Charge transfer with five strictly correlated electrons on 10 sites of a triangular lattice

A finite lattice model has five electrons, at most one per site. Along two unit vectors at 60°, the sites are A (3,0), B (1,1), C (2,1), D (1,2), E (2,2), F (0,3), G (1,3), H (2,3), J (0,4), K (1,4):

     A
  B C
   D E
  F G H
   J K

The gate-screened pair energy 100(1/r − 1/√(r² + 36)) is rounded to w = 84, 42, 34, 23, 18, 14, 13 at squared distances r² = 1, 3, 4, 7, 9, 12, 13. For 0 ≤ x ≤ 0.9 the mean occupations are ρ = A x, B 0.3, C 0.5, D 1 − x, E 1 − x, F 0.5, G 0.9, H 0.4, J 0.3, K 0.1 + x. A plan is a mixture of configurations (lists of occupied sites) with these means, and V(x) is the least mean repulsion of any plan.

The pair energies are
   B  C  D  E  F  G  H  J  K
A 42 84 34 42 18 23 23 13 14
B    84 84 42 42 34 23 23 18
C       84 84 34 42 34 23 23
D          84 84 84 42 42 34
E             42 84 84 34 42
F                84 34 84 42
G                   84 84 84
H                      42 84
J                         84

Lower bounds. For a potential u on the sites, let c be the least of repulsion minus summed u over the 252 configurations. Averaging over a plan gives V(x) ≥ c + Σ u_i ρ_i(x), a line of slope u_A + u_K − u_D − u_E. Each u below is optimal at the stated x, and a configuration that attains c is in brackets.
1. At x = 0, u = (0, 77, 127, 230, 227, 138, 227, 127, 77, 72) has c = 579 − 822 = −243 (ADEFG) and Σuρ = 898 − 385x, so V ≥ 655 − 385x.
2. At x = 0.9, u = (0, 11, 66, 88, 93, 61, 181, 97, 87, 125) has c = 425 − 410 = 15 (ABEGK) and Σuρ = 488.1 − 56x, so V ≥ 503.1 − 56x.
3. Lines 1 and 2 cross at x ≈ 0.46, where u = (0, 43, 90, 143, 117, 89, 178, 69, 55, 61) has c = 451 − 425 = 26 (ABDGK) and Σuρ = 572.8 − 199x, so V ≥ 598.8 − 199x.
4. Lines 1 and 3 cross at x ≈ 0.30, where u = (0, 65, 117, 181, 180, 100, 189, 100, 55, 56) has c = 453 − 534 = −81 (ABEFG) and Σuρ = 721.2 − 305x, so V ≥ 640.2 − 305x.
5. Lines 2 and 3 cross at x ≈ 0.67, where u = (0, 39, 86, 123, 113, 89, 173, 97, 86, 108) has c = 425 − 433 = −8 (ABEGK) and Σuρ = 566.3 − 128x, so V ≥ 558.3 − 128x.
6. Lines 1 and 4 cross at x ≈ 0.19, where u = (0, 68, 121, 221, 221, 131, 221, 127, 76, 74) has c = 579 − 794 = −215 (ADEFG) and Σuρ = 868.3 − 368x, so V ≥ 653.3 − 368x.
7. Lines 3 and 4 cross at x ≈ 0.39, where u = (0, 65, 112, 176, 170, 100, 189, 100, 55, 61) has c = 453 − 524 = −71 (ABEFG) and Σuρ = 704.2 − 285x, so V ≥ 633.2 − 285x.
8. Lines 3 and 5 cross at x ≈ 0.57, where u = (0, 39, 90, 139, 113, 85, 174, 82, 51, 74) has c = 451 − 426 = 25 (ABDGK) and Σuρ = 563.3 − 178x, so V ≥ 588.3 − 178x.
9. Lines 2 and 5 cross at x ≈ 0.77, where u = (0, 33, 80, 113, 107, 83, 181, 97, 98, 122) has c = 425 − 443 = −18 (ABEGK) and Σuρ = 554.7 − 98x, so V ≥ 536.7 − 98x.
10. Lines 4 and 6 cross at x ≈ 0.21, where u = (0, 68, 121, 186, 186, 104, 194, 102, 59, 57) has c = 524 − 625 = −101 (ADEGJ) and Σuρ = 743.7 − 315x, so V ≥ 642.7 − 315x.
11. Lines 5 and 9 cross at x = 0.72, where u = (0, 39, 86, 123, 113, 89, 187, 97, 100, 122) has c = 425 − 461 = −36 (ABEGK) and Σuρ = 584.5 − 114x, so V ≥ 548.5 − 114x.
12. Lines 4 and 10 cross at x = 0.25, where u = (0, 65, 118, 181, 181, 99, 189, 100, 54, 55) has c = 453 − 534 = −81 (ABEFG) and Σuρ = 721.8 − 307x, so V ≥ 640.8 − 307x.
13. Lines 9 and 11 cross at x ≈ 0.74, where u = (0, 35, 82, 115, 109, 85, 183, 97, 100, 122) has c = 425 − 449 = −24 (ABEGK) and Σuρ = 563.7 − 102x, so V ≥ 539.7 − 102x.
14. Lines 10 and 12 cross at x ≈ 0.24, where u = (0, 66, 119, 182, 182, 100, 190, 100, 55, 55) has c = 453 − 538 = −85 (ABEFG) and Σuρ = 726.3 − 309x, so V ≥ 641.3 − 309x.

Upper bounds. At both ends, and wherever the highest line changes, a plan attains it:
x = 0: 0.2 CDEFG + 0.2 CDEGJ + 0.2 DEFGH + 0.1 BDEGH + 0.1 BDEGJ + 0.1 BDEGK + 0.1 CDEFH costs 0.2·706 + 0.2·645 + 0.2·706 + 0.1·645 + 0.1·595 + 0.1·590 + 0.1·606 = 655.
Lines 1 and 6, x = 1.7/17 = 0.1: 0.3 CDEGJ + 0.2 BDEGK + 0.1 ADEFG + 0.1 BEFGH + 0.1 CDEFH + 0.1 CDFGH + 0.1 DEFGH costs 0.3·645 + 0.2·590 + 0.1·579 + 0.1·553 + 0.1·606 + 0.1·606 + 0.1·706 = 616.5.
Lines 6 and 10, x = 10.6/53 = 0.2: 0.2 ADEGJ + 0.2 BDEGK + 0.2 CDFGH + 0.1 BEFGH + 0.1 CDEFK + 0.1 CDEGJ + 0.1 CEFGH costs 0.2·524 + 0.2·590 + 0.2·606 + 0.1·553 + 0.1·553 + 0.1·645 + 0.1·606 = 579.7.
Lines 10 and 14, x = 1.4/6 = 7/30: 7/30 ADEGJ + 7/30 CDFGH + 0.2 BDEGK + 0.1 CEFGK + 1/15 BEFGH + 1/15 CDEHJ + 1/30 BCEFG + 1/30 CDEFK + 1/30 CEFGH costs (7/30)·524 + (7/30)·606 + 0.2·590 + 0.1·561 + (1/15)·553 + (1/15)·553 + (1/30)·572 + (1/30)·553 + (1/30)·606 = 569.2.
Lines 14 and 12, x = 0.5/2 = 0.25: 0.25 CDFGH + 0.2 ADEGJ + 0.2 BDEGK + 0.15 CEFGK + 0.1 CDEHJ + 0.05 ABEFG + 0.05 BEFGH costs 0.25·606 + 0.2·524 + 0.2·590 + 0.15·561 + 0.1·553 + 0.05·453 + 0.05·553 = 564.05.
Lines 12 and 4, x = 0.6/2 = 0.3: 0.2 CDGHJ + 0.1 ABEFG + 0.1 ADEGJ + 0.1 ADEGK + 0.1 BDEGK + 0.1 BEFGH + 0.1 CDEFK + 0.1 CDFGH + 0.1 CEFGK costs 0.2·561 + 0.1·453 + 0.1·524 + 0.1·525 + 0.1·590 + 0.1·553 + 0.1·553 + 0.1·606 + 0.1·561 = 548.7.
Lines 4 and 7, x = 7/20 = 0.35: 0.3 CDGHJ + 0.15 ABEFG + 0.15 CEFGK + 0.1 ADEFK + 0.1 ADEGK + 0.1 BDEGK + 0.05 BEFGH + 0.05 CDFGH costs 0.3·561 + 0.15·453 + 0.15·561 + 0.1·436 + 0.1·525 + 0.1·590 + 0.05·553 + 0.05·606 = 533.45.
Lines 7 and 3, x = 34.4/86 = 0.4: 0.3 CDGHJ + 0.2 ADEGK + 0.1 ABEFG + 0.1 ADEFK + 0.1 BCFGH + 0.1 BEFGK + 0.1 CEFGK costs 0.3·561 + 0.2·525 + 0.1·453 + 0.1·436 + 0.1·495 + 0.1·514 + 0.1·561 = 519.2.
Lines 3 and 8, x = 10.5/21 = 0.5: 0.3 CEFGK + 0.2 ADGHJ + 0.1 ABDGK + 0.1 ABEGK + 0.1 ADEFK + 0.1 BCFGH + 0.1 CDGHJ costs 0.3·561 + 0.2·471 + 0.1·451 + 0.1·425 + 0.1·436 + 0.1·495 + 0.1·561 = 499.3.
Lines 8 and 5, x = 30/50 = 0.6: 0.3 ADGHJ + 0.2 ABEGK + 0.2 CEFGK + 0.1 ACFGK + 0.1 BCFGK + 0.1 CDFHK costs 0.3·471 + 0.2·425 + 0.2·561 + 0.1·448 + 0.1·487 + 0.1·495 = 481.5.
Lines 5 and 11, x = 9.8/14 = 0.7: 0.2 ABEGK + 0.2 ACFGK + 0.2 ADGHJ + 0.1 ABFGK + 0.1 CDHJK + 0.1 CEFGK + 0.1 CFGHK costs 0.2·425 + 0.2·448 + 0.2·471 + 0.1·401 + 0.1·492 + 0.1·561 + 0.1·545 = 468.7.
Lines 11 and 13, x = 8.8/12 = 11/15: 7/30 ACFGK + 0.2 ABEGK + 2/15 ADGHJ + 2/15 CFGHK + 0.1 CDHJK + 1/15 ABFGK + 1/15 AEFGK + 1/30 ADGJK + 1/30 BCGHJ costs (7/30)·448 + 0.2·425 + (2/15)·471 + (2/15)·545 + 0.1·492 + (1/15)·401 + (1/15)·475 + (1/30)·496 + (1/30)·473 = 464.9.
Lines 13 and 9, x = 3/4 = 0.75: 0.25 ACFGK + 0.2 ABEGK + 0.15 CFGHK + 0.1 ADGHJ + 0.1 CDHJK + 0.05 ABFGK + 0.05 ABGHJ + 0.05 ADGJK + 0.05 AEFGK costs 0.25·448 + 0.2·425 + 0.15·545 + 0.1·471 + 0.1·492 + 0.05·401 + 0.05·391 + 0.05·496 + 0.05·475 = 463.2.
Lines 9 and 2, x = 33.6/42 = 0.8: 0.3 ACFGK + 0.2 ABEGK + 0.2 CFGHK + 0.1 ABGHJ + 0.1 ADGJK + 0.1 ADHJK costs 0.3·448 + 0.2·425 + 0.2·545 + 0.1·391 + 0.1·496 + 0.1·412 = 458.3.
x = 0.9: 0.3 ACFGK + 0.2 ABGHK + 0.1 ABGJK + 0.1 ACGJK + 0.1 ADHJK + 0.1 AEFGK + 0.1 CFGHK costs 0.3·448 + 0.2·429 + 0.1·419 + 0.1·474 + 0.1·412 + 0.1·475 + 0.1·545 = 452.7.
Mixing neighbouring plans attains it in between, so V is exact throughout. Its greatest sag below its end-to-end chord is 45.89, and relative to that the largest gap was 65% with 2 lines, 20% with 3, 15% with 4, 3.2% with 5 to 7, 3.1% with 8, 0.92% with 9, 0.61% with 10, 0.22% with 11, 0.11% with 12 and 0.054% with 13.

At a kink two potentials are optimal, so their difference stops a combination of counts n from fluctuating:
x | slope | in every optimal plan
0.1 | −385 → −368 | 8n(K) + 6n(AH) + 5n(J) − n(F) − 3n(BD) = 2, and also n(FJK) = 1
0.2 | −368 → −315 | 35n(DE) + 27n(FG) + 25n(H) + 17n(JK) = 114, and also n(ABC) = 1
7/30 | −315 → −309 | 2n(A) + n(BCHK) = 2
0.25 | −309 → −307 | n(AHK) = 1
0.3 | −307 → −305 | n(FJK) − n(CE) = 0
0.35 | −305 → −285 | n(K) − n(CD) − 2n(E) = −2, and also n(ABCHK) = 2
0.4 | −285 → −199 | 53n(E) + 33n(D) + 31n(H) + 22n(BC) + 11n(FG) = 97, and also n(EH) = 1
0.5 | −199 → −178 | 17n(HK) + 4n(AC) = 21
0.6 | −178 → −128 | 35n(J) + 34n(K) + 15n(H) + 4n(F) − n(G) − 4n(C) − 16n(D) = 33, and also n(JK) = 1
0.7 | −128 → −114 | n(GJK) = 2
11/15 | −114 → −102 | n(AHJK) − n(D) = 2
0.75 | −102 → −98 | n(AHK) = 2
0.8 | −98 → −56 | 3n(K) − 11n(J) − 14n(CE) − 22n(BF) − 25n(D) = −33, and also n(BDF) = 1
For any bias b between −285 and −199, V(x) − bx is least at x = 0.4.